Vibrational levels v = 0 to 5 of ²⁰⁹Bi³⁷Cl

The ³Σ⁻ state of ²⁰⁹Bi³⁷Cl, not rotating and with electron spin ignored, is modelled in cm⁻¹ on the whole line by

H = −1.052 d²/dx² + V, V = 25710y² − 200y³ + 1400y⁴ + 1500y⁵ + 500y⁶, y = 1 − e⁻ˣ < 1.

Here x = 1.4(r − 2.463) for a bond length r in Å, and the reduced mass 31.41 u gives the kinetic coefficient K = 1.052. V was fitted to CCSD(T)/def2-TZVPP energies from 2.25 to 2.77 Å (rms error 0.1 cm⁻¹ about its unrounded minimum) and made to keep a single well outside that range; the rounded numbers define H.

Enclose the eigenvalues E₀ < … < E₅. Could a single Morse curve have these 6 levels? All claims are about this model, not about experiment.

Bounds, including derived ones and any figure marked "at least", are rounded outwards (lower ones down, upper ones up). Unless stated otherwise, widths and differences come from the printed numbers.

A lower bound on E₅ from a trial function needs one on E₆ first. The Morse curve M = 25800y² − 3 lies under V, since V − M ≈ 3 − 90y² − 200y³ + 1400y⁴ + 1500y⁵ + 500y⁶ is never negative for y ≤ 1 (Sturm's theorem). Its levels, 329.4942(v + ½) − 1.052(v + ½)² − 3, are lower bounds by the min–max principle: E₀ ≥ 161.4, E₁ ≥ 488.8, E₂ ≥ 814.1, E₃ ≥ 1137.3, E₄ ≥ 1458.4, E₅ ≥ 1777.3 and E₆ ≥ 2094.2.

As trial functions take φ_v = exp(−(156.085 − v)x − 156.6e⁻ˣ) L_v^(312.17 − 2v)(313.2e⁻ˣ), with L a Laguerre polynomial. They are the eigenfunctions of a Morse curve close to 25799(y − 9.58×10⁻⁵)², and their mean energies ε and variances σ² are rational. Kato's inequalities, ε − σ²/(β − ε) ≤ E_v ≤ ε + σ²/(ε − α) for E_(v−1) ≤ α < ε < β ≤ E_(v+1), pass each level's best bound so far to its neighbour. Going down, the first step is 1779.658905 − 1.0197/(2094.2 − 1779.658905) for E₅. Going up from E₀ ≤ 164.23746, the first step is 491.202629 + 0.1936/326.965169 for E₁.

v | ε | σ² | lower | upper
0 | 164.237455 | 0.1170 | 164.23709 | 164.23746
1 | 491.202629 | 0.1936 | 491.20203 | 491.20323
2 | 816.220859 | 0.2779 | 816.21999 | 816.22172
3 | 1139.298721 | 0.35564 | 1139.29761 | 1139.29983
4 | 1460.442642 | 0.52128 | 1460.44100 | 1460.44427
5 | 1779.658905 | 1.0197 | 1779.65566 | 1779.66210

Lehmann's method uses all functions at once: if (H − λ)(H − 2094.2) is negative on a j-dimensional space, at least j levels lie between λ and 2094.2, and as at most 6 lie below that, E_(6−j) > λ. Take exp(−(151.085 + k)x − 156.6e⁻ˣ) for k = 0, …, N − 1, which span φ₀ to φ₅ at N = 6. With Ritz values from above, the widths, in parts per million of the fundamental (327.0 cm⁻¹), are as follows. The first row is the table above, and the others are taken before rounding. Only the first row's time includes optimizing the exponents.

functions | E₀ | E₁ | E₂ | E₃ | E₄ | E₅ | time
one each | 1.1 | 3.7 | 5.3 | 6.8 | 10 | 20 | 700 ms
N = 6 | <0.001 | 0.0096 | 0.22 | 0.65 | 2.0 | 9.4 | 10 ms
N = 10 | <0.001 | <0.001 | <0.001 | <0.001 | <0.001 | 0.72 | 10 ms
N = 14 | <0.001 | <0.001 | <0.001 | <0.001 | <0.001 | <0.001 | 10 ms

To these digits no ε falls below its level, though only that of φ₀ is an upper bound in general. The best of these enclosures for ²⁰⁹Bi³⁷Cl, rounded outwards, are:

v | E_v | E_v − 2E_(v−1) + E_(v−2)
0 | [164.23724, 164.23725] | –
1 | [491.20245, 491.20246] | –
2 | [816.22079, 816.22080] | [−1.94689, −1.94685]
3 | [1139.29872, 1139.29873] | [−1.94043, −1.94039]
4 | [1460.44245, 1460.44246] | [−1.93422, −1.93418]
5 | [1779.65799, 1779.65800] | [−1.92821, −1.92817]

A Morse spectrum has equal second differences, so these levels are not one. Extrapolating it from the lowest three gives 10E₂ − 15E₁ + 6E₀ for v = 5. That lies in [1779.59444, 1779.59475], and is too low by at least 0.063 cm⁻¹.

Gaps and ratios use the printed bounds unless stated. Intermediate decimals and uncertified values are each rounded from full precision.